Two-electron density-matrix bounds for SF at 1.9 Å, (9e, 8o)

The bond is stretched from 1.62 to 1.9 Å. H is the Coulomb Hamiltonian of 9 electrons in the 8 natural orbitals of a ²B₁ CASSCF/cc-pVDZ solution, with 8 inner orbitals (6 a₁, 1 b₁, 1 b₂) kept full. This finite model is defined by its integrals in double precision, and its lower bounds say nothing about the continuum.

Orbitals (C2v labels; main atomic weights; outer means beyond the valence shells):
1 (b₂): S 3pπ
2 (b₂), 3 (b₁): F 2pπ
4 (a₁): σ; F 2p 67%, S 3p 31%
5 (b₁): S 3pπ
6 (a₁): σ*; S 3p 62%, F 2p 29%
7 (a₁), 8 (a₂): outer F dδ

The determinant Φ with occupations |22221000⟩ and unpaired spins up lies at −496.8651 hartree. E is H's lowest doublet eigenvalue, in millihartree (mEh) from there, and −E will be called the correlation energy. How closely does each positivity condition bound E, and what does it forbid?

Energy bounds are rounded outwards (lower ones down, upper ones up). The gaps and percentages that follow come from the printed numbers, and are rounded down where marked ≥.

⟨H⟩ is linear in the one- and two-electron density matrices (the moments), so its minimum under conditions that every state obeys is a lower bound, here certified in interval arithmetic. The minimizing moments are called the optimum. With annihilators a, occupations n = a†a and their total N, ⟨B†B⟩ ≥ 0 for any linear combination B of monomials aa (D), a†a† (Q) or a†a (G). For aaa (T1) or a†aa (T2), the three-electron terms cancel in ⟨B†B + BB†⟩ ≥ 0. With S_z = S = 1/2, the sum rules are ⟨X(N↑ − 5)⟩ = ⟨X(N↓ − 4)⟩ = ⟨XS₊⟩ = 0 for X = 1 or a†a. They fix 10 ↑↑, 20 ↑↓ and 6 ↓↓ electron pairs, and 3, 12 and 6 hole pairs. The 804 distinct moments fill blocks of these sizes.
operators | A₁ | A₂ | B₁ | B₂
D, Q, ΔS_z = 0 | 18 | 14 | 16 | 16
D, Q, ΔS_z = ±1 | 5 | 7 | 8 | 8
G, ΔS_z = 0 | 36 | 28 | 32 | 32
G, ΔS_z = ±1 | 18 | 14 | 16 | 16
T1, ΔS_z = ±1/2 | 54 | 58 | 56 | 56
T1, ΔS_z = ±3/2 | 11 | 17 | 14 | 14
T2, ΔS_z = ±1/2 | 186 | 182 | 184 | 184
T2, ΔS_z = ±3/2 | 54 | 58 | 56 | 56

H couples Φ by V = 206 mEh to a function with occupations |22201200⟩ that lies Δ = 864 above it, so those two alone reach about Δ/2 − √(V² + Δ²/4) = −47. Full CI (588 ²B₁ functions) gives a state Ψ with the leading weights |22221000⟩ 0.938, |22201200⟩ 0.045, |22112100⟩ 0.0088, |22211100⟩ 0.0029, |22102200⟩ 0.0019, |21121011⟩ 0.00080 and occupations 1.999, 1.997, 1.987, 1.895, 1.011, 0.107, 0.002, 0.002. Another doublet lies only about 1.9 mEh higher, so an optimum may resemble a mixture of states more than Ψ. Ψ proves E ≤ −72.9179 and is numerically exact, so a lower bound's gap to that is its own slack. Among cheaper upper bounds, CISD (78 functions) gives −69.5, CISDT (246 functions) gives −71.93 and CISDTQ (460 functions) gives −72.8982, with excitations counted by orbital occupations.

In the ladder, Pauli caps each spin orbital at one electron. An eigenvalue is the least value of a condition's mean square over B with coefficients of norm 1, and the last column has those below −10⁻⁵ of the next two conditions, at each optimum.
conditions | E ≥ | gap | gap over −E | seconds | eigenvalues
D | −6137 | 6064.0821 | 8316% | 0.9 | Q −3.5, G −16
D+Pauli | −5730 | 5657.0821 | 7758% | 0.8 | Q −1.0, G −6.4
DQ | −203.2 | 130.2821 | 179% | 1.0 | G −0.19, T1 −0.16
DG | −98.9 | 25.9821 | 36% | 1.4 | Q −0.11, T1 −0.11
DQG | −76.39 | 3.4721 | 4.8% | 1.7 | T1 −0.0032, T2 −0.0070
DQG+T1 | −74.537 | 1.6191 | 2.2% | 3.4 | T2 −0.0018
DQG+T2 | −72.9320 | 0.0141 | 0.019% | 19 | –
DQG+T1+T2 | −72.9319 | 0.0140 | 0.019% | 19 | –

D alone lets orbital 5 [S 3pπ] hold 4.24 electrons, and Pauli closes 6.7% of the D gap.

The D+Pauli optimum violates Q, for example on orbital 1 [S 3pπ]. For B = a†₁↑a†₁↓, B†B = (1−n₁↑)(1−n₁↓) = 1 − n₁↑ − n₁↓ + n₁↑n₁↓ has the rounded mean 0.000 in Ψ, but −0.956 in that optimum. In all, Q closes 98% of the D+Pauli gap. Imposing this inequality alone gives E ≥ −5682, or 0.9% of the gain from Q.

The DQ optimum violates G, for example on orbitals 3 [F 2pπ], 4 [σ], 5 [S 3pπ] and 6 [σ*]. Take B₁ = a†₆↑a₄↑, B₂ = a†₅↓a₃↓ and B₃ = a†₄↓a₆↓.
rounded mean of | Ψ | DQ
B₁†B₁ = n₄↑(1−n₆↑) = n₄↑ − n₄↑n₆↑ | 0.944 | 0.895
B₂†B₂ = n₃↓(1−n₅↓) = n₃↓ − n₃↓n₅↓ | 0.986 | 0.659
B₃†B₃ = (1−n₄↓)n₆↓ = n₆↓ − n₄↓n₆↓ | 0.050 | 0.096
B₁†B₂ = a†₄↑a₆↑a†₅↓a₃↓ = −a†₄↑a†₅↓a₆↑a₃↓ | −0.013 | −0.021
B₁†B₃ = a†₄↑a₆↑a†₄↓a₆↓ = a†₄↑a†₄↓a₆↓a₆↑ | −0.205 | −0.299
B₂†B₃ = a†₃↓a₅↓a†₄↓a₆↓ = a†₃↓a†₄↓a₆↓a₅↓ | 0.056 | 0.217
For B = B₁ − B₂ + 3B₃, the last column gives ⟨B†B⟩ = 0.895 + 0.659 + 9×0.096 + 2×0.021 − 6×0.299 − 6×0.217 = −0.636, against 0.840 in Ψ. In all, G closes 97% of the DQ gap. Imposing this 3×3 block alone gives E ≥ −200.4, or 2.2% of the gain from G. All of G on these 4 orbitals gives E ≥ −197.7, or 4.3% of that gain.

The DG optimum violates Q, for example on orbitals 4 [σ] and 6 [σ*]. For B = a†₄↑a†₆↑, B†B = (1−n₄↑)(1−n₆↑) = 1 − n₄↑ − n₆↑ + n₄↑n₆↑ has the rounded mean 0.000 in Ψ, but −0.035 in that optimum. In all, Q closes 87% of the DG gap. Imposing this inequality alone gives E ≥ −91.85, or 31% of the gain from Q. All of Q on these 2 orbitals gives E ≥ −87.10, or 52% of that gain.

The DQG optimum violates T1, for example on orbitals 1 [S 3pπ], 4 [σ], 5 [S 3pπ] and 6 [σ*]. Take B₁ = a₄↓a₁↓a₁↑, B₂ = a₅↓a₅↑a₄↓ and B₃ = a₆↓a₆↑a₄↓ (braces are anticommutators).
rounded mean of | Ψ | DQG
{B₁†, B₁} = n₁↑n₁↓n₄↓ + (1−n₁↑)(1−n₁↓)(1−n₄↓) = 1 − n₁↑ − n₁↓ − n₄↓ + n₁↑n₁↓ + n₁↑n₄↓ + n₁↓n₄↓ | 0.9469 | 0.8519
{B₂†, B₂} = n₄↓n₅↑n₅↓ + (1−n₄↓)(1−n₅↑)(1−n₅↓) | 0.0054 | 0.1337
{B₃†, B₃} = n₄↓n₆↑n₆↓ + (1−n₄↓)(1−n₆↑)(1−n₆↓) | 0.0012 | 0.0013
{B₁†, B₂} = [n₄↓ + (1−n₄↓)]a†₁↑a†₁↓a₅↓a₅↑ = a†₁↑a†₁↓a₅↓a₅↑ | 0.0000 | 0.0006
{B₁†, B₃} = [n₄↓ + (1−n₄↓)]a†₁↑a†₁↓a₆↓a₆↑ = a†₁↑a†₁↓a₆↓a₆↑ | −0.0192 | −0.0377
{B₂†, B₃} = [n₄↓ + (1−n₄↓)]a†₅↑a†₅↓a₆↓a₆↑ = a†₅↑a†₅↓a₆↓a₆↑ | −0.0001 | −0.0111
For B = B₁ + B₂ + 15B₃, the last column gives ⟨B†B + BB†⟩ = 0.8519 + 0.1337 + 225×0.0013 + 2×0.0006 − 30×0.0377 − 30×0.0111 = −0.1847, against 0.6433 in Ψ. In all, T1 closes 53% of the DQG gap. Imposing this 3×3 block alone gives E ≥ −76.36, or 1.6% of the gain from T1. All of T1 on these 4 orbitals gives E ≥ −76.35, or 2.2% of that gain.

The DQG optimum violates T2, for example on orbitals 4 [σ], 5 [S 3pπ] and 6 [σ*]. For B = a†₅↑a₆↓a₄↓, {B†, B} = n₄↓(1−n₅↑)n₆↓ + (1−n₄↓)n₅↑(1−n₆↓) = n₅↑ − n₄↓n₅↑ + n₄↓n₆↓ − n₅↑n₆↓ has the mean 0.0002 in Ψ, but −0.0011 in that optimum. In all, T2 closes 99.6% of the DQG gap. Imposing this inequality alone gives E ≥ −76.34, or 1.4% of the gain from T2. All of T2 on these 3 orbitals gives E ≥ −76.26, or 3.8% of that gain.

The DQG+T1 optimum violates T2, for example on orbitals 4 [σ], 5 [S 3pπ] and 6 [σ*]. Take B₁ = a†₅↑a₆↓a₅↓ and B₂ = a†₆↑a₆↓a₄↓.
rounded mean of | Ψ | DQG+T1
{B₁†, B₁} = (1−n₅↑)n₅↓n₆↓ + n₅↑(1−n₅↓)(1−n₆↓) = n₅↑ − n₅↑n₅↓ − n₅↑n₆↓ + n₅↓n₆↓ | 0.9410 | 0.9120
{B₂†, B₂} = n₄↓(1−n₆↑)n₆↓ + (1−n₄↓)n₆↑(1−n₆↓) | 0.0021 | 0.0011
{B₁†, B₂} = −[n₆↓ + (1−n₆↓)]a†₅↓a†₆↑a₅↑a₄↓ = −a†₅↓a†₆↑a₅↑a₄↓ | 0.0424 | 0.0399
In the last column the cross term's size exceeds the Cauchy–Schwarz limit √(0.9120×0.0011) = 0.0317. For B = B₁ − 17B₂, ⟨B†B + BB†⟩ = 0.9120 + 289×0.0011 − 34×0.0399 = −0.1267, against 0.1063 in Ψ. In all, T2 closes 99.1% of the DQG+T1 gap. Imposing this 2×2 block alone gives E ≥ −74.505, or 2.0% of the gain from T2. All of T2 on these 3 orbitals gives E ≥ −74.504, or 2.1% of that gain.

The optima's moments, here and above, are uncertified. In this selection, n with no arrow counts both spins, and S is an orbital's spin.
rounded mean of | Ψ | DQG+T1+T2 | DQG+T1 | DQG | DQ
n₁ | 1.999 | 1.998 | 1.976 | 1.895 | 1.909
n₂ | 1.997 | 1.997 | 1.988 | 1.961 | 1.869
n₃ | 1.987 | 1.987 | 1.985 | 1.986 | 1.856
n₄ | 1.895 | 1.895 | 1.895 | 1.896 | 1.810
n₅ | 1.011 | 1.012 | 1.041 | 1.142 | 1.337
n₆ | 0.107 | 0.107 | 0.111 | 0.114 | 0.201
n₇, n₈ | 0.002 | 0.002 | 0.002 | 0.002 | 0.009
a†₆↑a†₆↓a₄↓a₄↑ | −0.205 | −0.205 | −0.205 | −0.203 | −0.299
a†₆↑a†₆↓a₁↓a₁↑ | −0.019 | −0.019 | −0.030 | −0.038 | −0.040
a†₆↑a†₆↓a₂↓a₂↑ | −0.019 | −0.019 | −0.020 | −0.026 | −0.026
S₄·S₆ | −0.006 | −0.006 | −0.006 | −0.007 | 0.001

So −72.9319 ≤ E ≤ −72.9179. CISD provably holds at least 69.5/76.39 ≥ 90.9% of the correlation energy by DQG, and 69.5/72.9319 ≥ 95.2% by DQG+T1+T2.